Stability against breakup of a biexciton on an ionized donor with hole mass 20 and electron mass 1 in a plane

Five point charges move in a continuous plane, with H = Σ pᵢ²/2mᵢ + Σᵢ<ⱼ qᵢqⱼ/rᵢⱼ and ħ = 1. Particles 1 to 5 have charges +1, +1, +1, −1, −1 and masses ∞, 20, 20, 1, 1. E is the bottom of the spectrum, with identical particles symmetric in space. Labels such as 14 name groups of particles. Is there a bound state, and by how much?

All bounds are rounded outwards (lower ones down, upper ones up). Percentages come from the printed numbers and, except the first trial function's, are rounded down.

By the HVZ theorem the continuum starts at the lowest breakup into two fragments. A trial energy proves binding only against lower bounds on those. A fragment with no attraction counts as 0, and a pair with attraction −g/r and ν = 1/mᵢ + 1/mⱼ has −2g²/ν. Triples are bounded below by a verified local energy (Barta) or by their pairs, and quadruples by a splitting into triples. Upper bounds come from Gaussians or from their own breakups. Rounded outwards:
14, 15: g = 1, ν = 1, energy −2
24, 25, 34, 35: g = 1, ν = 1.05, energy [−1.9048, −1.9047]
124, 125, 134, 135: [−2.5375, −2.5214], at least 26% below its pair 14
145: [−2.2576, −2.2402], at least 12% below its pair 14
234, 235: [−2.4006, −2.3896], at least 25% below its pair 24
245, 345: [−2.1427, −2.1292], at least 11% below its pair 24
1234, 1235: [−3.6857, −2.5214]
1245, 1345: [−6.1529, −4.7969]
2345: [−5.7499, −4.5582]

The breakups, up to symmetry, are:
fragments | their charges | energy
1245 + 3 | 0, +1 | [−6.1529, −4.7969]
2345 + 1 | 0, +1 | [−5.7499, −4.5582]
124 + 35 | +1, 0 | [−4.4423, −4.4261]
234 + 15 | +1, 0 | [−4.4006, −4.3896]
1234 + 5 | +2, −1 | [−3.6857, −2.5214]
145 + 23 | −1, +2 | [−2.2576, −2.2402]
245 + 13 | −1, +2 | [−2.1427, −2.1292]
123 + 45 | +3, −2 | 0
The threshold is in [−6.1529, −4.7969].

A first trial function is exp(−Σ aᵢⱼrᵢⱼ²), with a₁₄ = a₁₅ = 0.011, a₂₄ = a₂₅ = a₃₄ = a₃₅ = 0.61 and the rest zero. Its kinetic energy is Σaν ≈ (2 × 0.011 × 1 + 4 × 0.61 × 1.05) ≈ 2.58. Each ⟨1/r⟩ is √(2π/Ω), where Ω is the pair's resistance in a network of conductances aᵢⱼ: Ω₁₂ = Ω₁₃ = 46.27, Ω₁₄ = Ω₁₅ = 45.86, Ω₂₃ = 1.639, Ω₂₄ = Ω₂₅ = Ω₃₄ = Ω₃₅ = 1.226, Ω₄₅ = 1.625. The potential energy is 2 × 0.3685 − 2 × 0.3701 + 1.958 − 4 × 2.264 + 1.966 ≈ −5.14. The total, about −2.56, is 58% short of −6.1529.

Sums of such Gaussians, symmetrized and with every aᵢⱼ locally optimized as a random search adds terms, under a growing cap on their widths, give in ball arithmetic the upper bounds U. Margins are relative, and rounded down.
Gaussians | U | margin below −6.1529 | below −4.7969 (no proof) | seconds
1 | −3.46 | −43.8% | −27.9% | 0.03
4 | −4.85 | −21.2% | 1.10% | 0.2
12 | −5.41 | −12.1% | 12.7% | 1
35 | −5.6053 | −8.90% | 16.8% | 2.2
100 | −5.6492 | −8.19% | 17.7% | 5.8
300 | −5.6568 | −8.07% | 17.9% | 36

The best U is 0.86 below the fragments' own upper bound, but two upper bounds prove nothing. Binding stays unproved until 1245 + 3 and 2345 + 1 can be shown to lie above −5.6568. A separate splitting of H into triples gives E ≥ −9.535, so the binding energy is at most 4.74.

In the last trial state (⟨1/r⟩ is rounded so as to raise the energy, and ⟨r⟩ is uncertified):
pairs | qᵢqⱼ | ⟨1/r⟩ | ⟨r⟩ | ⟨r⟩ of the pair alone
12, 13 | +1 | 1.9469 | 0.597 | –
14, 15 | −1 | 3.4280 | 0.531 | 0.500
23 | +1 | 1.6756 | 0.725 | –
24, 25, 34, 35 | −1 | 3.0470 | 0.598 | 0.525
45 | +1 | 2.1608 | 0.713 | –